A particle in a polyiamond of 36 triangles

·· ·· ·· ·· ·· ·· ·· ▲A ·· ··
·· ·· ·· ▼B ▲C ·· ▲D ▼E ▲F ··
·· ▲G ▼H ▲I ▼J ▲K ▼L ▲M ▼N ··
▲O ▼P ▲Q ▼R ▲S ▼T ▲U ▼V ▲W ··
▼X ▲Y ▼Z ▲a ▼b ▲c ▼d ▲e ▼f ▲g
·· ·· ·· ▼h ·· ·· ▲i ▼j ·· ··

These equilateral triangles of side 1 are joined along their common edges. Bound the lowest eigenvalue λ₁ of the continuum −∇² with hard walls. How much must be known about the higher levels?

Bounds are rounded outwards (lower ones down, upper ones up), and the tabulated levels μ are rounded down and Ritz values up. Gaps come from the printed bounds.

The area is 9√3, so Faber–Krahn gives λ₁ ≥ 1.165. Along the three lattice directions, chord lengths ℓ are at most (5, 5, 5) in T; (5, 5, 4) in K, U and d; (5, 4, 4) in J, L and V. Each chord costs at least π²/ℓ², |∇ψ|² is 2/3 of the three squared derivatives' sum, and no triangle, listed or not, has a smaller Σ1/ℓ² than the first, so λ₁ ≥ (2π²/3)(1/25 + 1/25 + 1/25) ≥ 0.7895.

Crouzeix–Raviart functions are linear on each triangle and match only at edge midpoints. Their lowest level μ obeys μu = 16u − 4s, where s sums u over the other edges of an edge's two triangles. By Collatz–Wielandt, the largest s/u for any positive u on the 43 inner edges bounds μ from below:

edge | u | s | s/u ≤
AE | 8 | 16 + 10 = 26 | 3.250
BC | 11 | 40 | 3.637
CJ | 40 | 11 + 63 + 72 = 146 | 3.650
DE | 16 | 8 + 39 + 10 = 57 | 3.563
DL | 39 | 16 + 70 + 54 = 140 | 3.590
EF | 10 | 8 + 16 + 12 = 36 | 3.600
FN | 12 | 10 + 33 = 43 | 3.584
GH | 19 | 26 + 43 = 69 | 3.632
GP | 26 | 19 + 24 + 50 = 93 | 3.577
HI | 43 | 19 + 63 + 74 = 156 | 3.628
IJ | 63 | 40 + 43 + 74 + 72 = 229 | 3.635
IR | 74 | 43 + 63 + 74 + 89 = 269 | 3.636
JK | 72 | 40 + 63 + 70 + 89 = 262 | 3.639
KL | 70 | 39 + 72 + 89 + 54 = 254 | 3.629
KT | 89 | 72 + 70 + 95 + 88 = 325 | 3.652
LM | 54 | 39 + 70 + 33 + 54 = 196 | 3.630
MN | 33 | 12 + 54 + 54 = 120 | 3.637
MV | 54 | 54 + 33 + 69 + 41 = 197 | 3.649
OP | 24 | 26 + 10 + 50 = 86 | 3.584
OX | 10 | 24 + 12 = 36 | 3.600
PQ | 50 | 26 + 24 + 74 + 56 = 180 | 3.600
QR | 74 | 74 + 50 + 56 + 89 = 269 | 3.636
QZ | 56 | 50 + 74 + 32 + 48 = 204 | 3.643
RS | 89 | 74 + 74 + 95 + 80 = 323 | 3.630
ST | 95 | 89 + 89 + 80 + 88 = 346 | 3.643
Sb | 80 | 89 + 95 + 57 + 50 = 291 | 3.638
TU | 88 | 89 + 95 + 69 + 68 = 321 | 3.648
UV | 69 | 54 + 88 + 68 + 41 = 251 | 3.638
Ud | 68 | 88 + 69 + 45 + 46 = 248 | 3.648
VW | 41 | 54 + 69 + 24 = 147 | 3.586
Wf | 24 | 41 + 30 + 15 = 86 | 3.584
XY | 12 | 10 + 32 = 42 | 3.500
YZ | 32 | 56 + 12 + 48 = 116 | 3.625
Za | 48 | 56 + 32 + 57 + 29 = 174 | 3.625
ab | 57 | 80 + 48 + 29 + 50 = 207 | 3.632
ah | 29 | 48 + 57 = 105 | 3.621
bc | 50 | 80 + 57 + 45 = 182 | 3.640
cd | 45 | 68 + 50 + 46 = 164 | 3.645
de | 46 | 68 + 45 + 30 + 23 = 166 | 3.609
ef | 30 | 24 + 46 + 23 + 15 = 108 | 3.600
ej | 23 | 46 + 30 + 7 = 83 | 3.609
fg | 15 | 24 + 30 = 54 | 3.600
ij | 7 | 23 | 3.286

So μ ≥ 16 − 4×325/89 = 124/89, from KT. Liu's bound 1/λ₁ ≤ 1/μ + (0.1893h)² allows for what such functions miss on triangles of side h. With h = 1 it gives λ₁ ≥ 1.327. From above, take a continuous piecewise linear ψ with these values on the lattice with h = 1/2, where dots lie on the wall:

                                 ·
                               ·   ·
             ·   ·   ·       ·   1   ·
               ·   1   ·   ·   2   2   ·
         ·   ·   ·   4   ·   5   5   2   ·
       ·   5   8  11  11  11   9   5   ·
     ·   6  12  16  18  17  15   9   ·
   ·   5  11  16  19  20  18  14   7   ·
 ·   3   8  12  16  17  17  14  10   4   ·
   ·   3   6   9  11  10   9   7   5   2   ·
     ·   ·   ·   4   ·   ·   ·   2   ·   ·   ·
               ·   ·       ·   0   ·
                 ·       ·   ·   ·

With Σψ² = 5614 and Σψψ′ = 14948 over neighbouring pairs, λ₁ ≤ 32(16842 − 14948)/(16842 + 14948) ≤ 1.907. On finer meshes, the same two methods give:

h | edges | μ | lower | upper | gap/upper | time
1/2 | 194 | 1.633568 | 1.610 | 1.895 | 15% | 20 ms
1/4 | 820 | 1.7007 | 1.694 | 1.798 | 5.8% | 40 ms
1/8 | 3368 | 1.727 | 1.725 | 1.765 | 2.3% | 0.1 s
1/16 | 13648 | 1.7376 | 1.737 | 1.753 | 0.91% | 1.2 s (also bounding λ₂ to λ₅)

The finest mesh also proves λ₂ ≥ ρ = 3.24. For a normalized trial state u of energy Λ < ρ and a field σ with div σ = −Λu, let η² = ∫|σ − ∇u|². Lehmann–Goerisch gives 1/λ₁ ≤ 1/Λ + ρη²/(Λ²(ρ − Λ)).

degree | triangles | η² | lower | upper Λ | gap/upper | time
2 | 144 | 0.029 | 1.704 | 1.766 | 3.5% | 30 ms
4 | 144 | 0.00714 | 1.733 | 1.74936 | 0.94% | 40 ms
2 | 292, graded | 0.0039 | 1.7399 | 1.7484 | 0.49% | 30 ms
4 | 440, graded | 3.4×10⁻⁵ | 1.744866 | 1.744940 | 0.0042% | 0.1 s

Keep degree 4 without grading, whose lowest Ritz values are 1.7494, 3.255, 4.951 and 5.591. With n states, ρ must bound level n + 1 and exceed the n-th of these.

n | source of ρ | ρ | λ₁ ≥ | gap/1.7494
1 | two equal discs (Krahn–Szegő) | 2.33 | 1.721 | 1.6%
1 | h = 1/2 | 3.02 | 1.732 | 0.99%
1 | h = 1/4 | 3.17 | 1.733 | 0.94%
1 | h = 1/16 | 3.24 | 1.733 | 0.94%
2 | h = 1/16 | 4.90 | 1.738 | 0.65%
4 | h = 1/16 | 6.42 | 1.7395 | 0.57%